Sums of squares for a spin-½ chain with XIZ, XX and XZ terms

Each site n ∈ ℤ has a spin ½, with Pauli matrices Xₙ, Yₙ, Zₙ, and

H = Σₙ [XₙZₙ₊₂ + XₙXₙ₊₁ + 1.5 XₙZₙ₊₁].

Bound the ground-state energy per site, e, by writing H as a constant plus squares.

Bounds are rounded outwards (lower ones down, upper ones up), but values after ≈ are rounded to the nearest. Gaps come from the printed numbers.

Term by term, e ≥ −3.5. Anticommuting terms do better: (X₁Z₃ + X₃X₄ + 1.5X₃Z₄)² = 4.25, so e ≥ −√4.25 ≥ −2.062.

A square A†A has a nonnegative mean, and a Pauli string's lies in [−1, 1]. Write ≃ for equality once summed over translates.
A = 6 + 3X₁X₂ + 2X₁Z₂ − Z₁Z₂ + 4X₂Z₃ + 3X₁Z₃ has A†A = 75 + 60X₁X₂ + 24X₁Z₂ + 6Y₁Y₂ − 12Z₁Z₂ + 66X₂Z₃ + 12Z₂Z₃ + 60X₁Z₃ ≃ 75 + 60X₁X₂ + 90X₁Z₂ + 6Y₁Y₂ + 60X₁Z₃.
The summand of H is then ≃ (1/60) A†A − 5/4 − (1/10) Y₁Y₂, so e ≥ −5/4 − 1/10 = −27/20 ≈ −1.3500.

A better choice:
B = 7 − 2iY₂ + 9X₁X₂ + 7X₂Z₃ + 8X₁Z₃ has B†B = 247 + 238X₁X₂ + 36X₁Z₂ + 242X₂Z₃ + 28Z₂Z₃ + 238X₁Z₃ ≃ 247 + 238X₁X₂ + 278X₁Z₂ + 28Z₁Z₂ + 238X₁Z₃.
C = 7Y₂ + 11iX₁X₂ + 5iY₁Y₂ + 7iX₁Z₃ has C†C = 244 + 154X₁Z₂ − 110Z₁Z₂ + 154X₂Z₃ ≃ 244 + 308X₁Z₂ − 110Z₁Z₂.
The summand of H is then ≃ 0.0042 B†B + 0.00107 C†C − 1.29848 + 0.0004 X₁X₂ + 0.00284 X₁Z₂ + 0.0001 Z₁Z₂ + 0.0004 X₁Z₃, so e ≥ −1.29848 − 0.0004 − 0.00284 − 0.0001 − 0.0004 = −1.30222.

Matrix-product states of bond dimension χ give e ≤ −1.140 (χ = 2), −1.159 (χ = 4) and −1.161 (χ = 8 to 32). From its unrounded means, the best has ⟨B†B⟩ = 24.8 and ⟨C†C⟩ = 32. With their weights these contribute 0.104 + 0.034 = 0.138 to its excess of about 0.141 over −1.30222, and the leftover strings the rest. The best product state found has −1.059, which puts the correlation energy at about 0.102. Gaps to −1.161 below are fractions of that.

A semidefinite program finds the best squares built from all strings, of limited length, in a window of sites, with leftover terms of H bounded by their size:

most factors | most sites spanned | window | strings | e ≥ | gap | time
1 | 1 | 4 | 13 | −1.834 | 660% | 0.01 s
1 | 1 | 12 | 37 | −1.834 | 660% | 0.02 s
2 | 2 | 4 | 40 | −1.351 | 186% | 0.02 s
2 | 2 | 10 | 112 | −1.338 | 174% | 0.1 s
2 | 3 | 6 | 100 | −1.244 | 81% | 0.09 s
3 | 3 | 4 | 112 | −1.289 | 125% | 0.06 s
3 | 3 | 6 | 208 | −1.211 | 49% | 0.4 s
2 | 3 | 10 | 184 | −1.238 | 75% | 0.6 s
3 | 3 | 8 | 304 | −1.192 | 30% | 3 s
3 | 4 | 6 | 397 | −1.211 | 49% | 2 s

So −1.192 ≤ e ≤ −1.161. The lower bound comes from the row (3, 3, 8), by a separate certificate that is not printed.

uncertified mean | best row's optimum | trial state
XₙZₙ₊₂ | −0.122 | −0.135
XₙXₙ₊₁ | −0.251 | −0.223
XₙZₙ₊₁ | −0.545 | −0.536
ZₙZₙ₊₁ | 0.413 | 0.426